Weighted clusters for the SU(6) Heisenberg model on the octahedral lattice

SU(6) spins, each with six colours, sit on the infinite octahedral lattice (corner-sharing octahedra, as the anions of a cubic perovskite). Its 3D cell has three sites (A1 to A3), and A2(−1,0,0) is A2 shifted by (−1,0,0) cells. Each cell's twelve bonds are equivalent, with J = 1: A1–A2, A1–A2(−1,0,0), A1–A2(0,0,1), A1–A2(−1,0,1), A1–A3, A1–A3(−1,0,0), A1–A3(0,1,0), A1–A3(−1,1,0), A2–A3, A2–A3(0,1,0), A2–A3(0,0,−1), A2–A3(0,1,−1).
H = Σ J Pᵢⱼ counts each bond once. Pᵢⱼ swaps two sites' colours. Bound the ground-state energy per site, e.

Bounds are rounded outwards (lower ones down, upper ones up), and a tiny safety margin can shift even round values. Gaps and percentages come from the printed numbers.

Let p be the mean of ⟨P⟩ over the bonds. Then e = 4p. The contents of Young diagrams with at most six rows show 8p ≥ −5 on an eight-arm star. Multiplying by 0.5 gives e ≥ −2.5000.

Any state bounds e from above. These repeat a unit along the given cell vectors, perhaps with commuting or disjoint gates on top, so that interval arithmetic can evaluate them on the infinite lattice.
optimized unit | repeated by | e ≤
three unentangled spins | (1,0,0) (0,1,0) (0,0,1) | 10⁻⁶
one 6-site cluster | (1,1,0) (1,0,1) (0,1,1) | −1.6666
one 6-site cluster joined by three 2-site gates | (1,1,0) (1,0,1) (0,1,1) | −1.6666

For Anderson's cluster bound, spread one cell's total coupling, 12 for p, over the matching terms in a cluster, to make an operator W. Averaged over its symmetry copies, ⟨W⟩ = 3e in the ground state, so e ≥ λ/3 for its lowest eigenvalue λ. The weights can be tuned, and other terms added with weights that cancel over equivalent places, since neither changes that average. These are four of 26 clusters tried with tuned weights, each the best trade-off of bound and simplicity in its size range, except III, picked as a weaker contrast:
I, a triangle: A1, A2, A3
II, A1 with five of its eight neighbours and one further site: A1, A2(−1,0,0), A3(−1,0,0), A3(−1,1,0), A2(−1,0,1), A1(−1,0,0), A2
III, a square with two of its 16 neighbours and one further site: A1, A2, A1(0,0,−1), A2(−1,0,0), A1(−1,0,0), A1(−1,0,−1), A2(−2,0,0)
IV, A1 with its eight neighbours: A1, A2, A3, A2(−1,0,0), A2(0,0,1), A3(−1,0,0), A3(0,1,0), A2(−1,0,1), A3(−1,1,0)

The table has certified lower bounds on e, with the number of free weights in brackets. The gap is from a row's best bound to the best trial state's energy, relative to 2.3333, that state's depth below the infinite-temperature energy 2/3.
cluster | sites | bonds | equal weights | tuned weights | added pair terms | added three-site terms | gap | seconds
I | 3 | 3 | −4.0001 | none free | none free | not run | 100% | <0.1
II | 7 | 13 | −3.7082 | −3.2728 (8) | −3.2725 (10) | −3.2725 (22) | 69% | 0.4
III | 7 | 8 | −3.7072 | −3.6667 (1) | −3.5001 (2) | −3.5001 (4) | 79% | 0.3
IV | 9 | 16 | −3.2501 | −2.5001 (1) | none free | not run | 36% | 0.9
On IV, tuned weights close 47% of the gap from −3.2501 and added pair terms none.

Number the sites of IV from 1 to 9. Each row's terms share its weight evenly.
for | terms | equal weight | mean in a ground state of that W | tuned weight
p | 1–2, 1–3, 1–4, 1–5, 1–6, 1–7, 1–8, 1–9 | 6 | −0.625 | 12
p | 2–3, 2–7, 3–5, 4–6, 4–9, 5–7, 6–8, 8–9 | 6 | −1.000 | 0
Equal weights let p be −1.000 on 2–3 but −0.625 on the equivalent 1–2. Tuning gives these two terms the weights 0 and 1.5, and both means become −0.625 in a mixture of the tuned W's lowest states. For the Young diagrams [2,2,2,1,1,1], [3,2,1,1,1,1], [4,1,1,1,1,1], [2,2,2,2,1], [3,2,2,1,1], W's lowest levels are −7.5000, −7.5000, −7.5000, −6.0000, −6.0000, and no other sector goes below the least of them. With these rounded weights, interval Cholesky factorization proves W ≥ −7.5001, so e ≥ −2.5001.

No cluster here improves on the −2.5000 worked out above. So −2.5000 ≤ e ≤ −1.6666, which is 1.6666 to 2.5000 below the unentangled state's 0.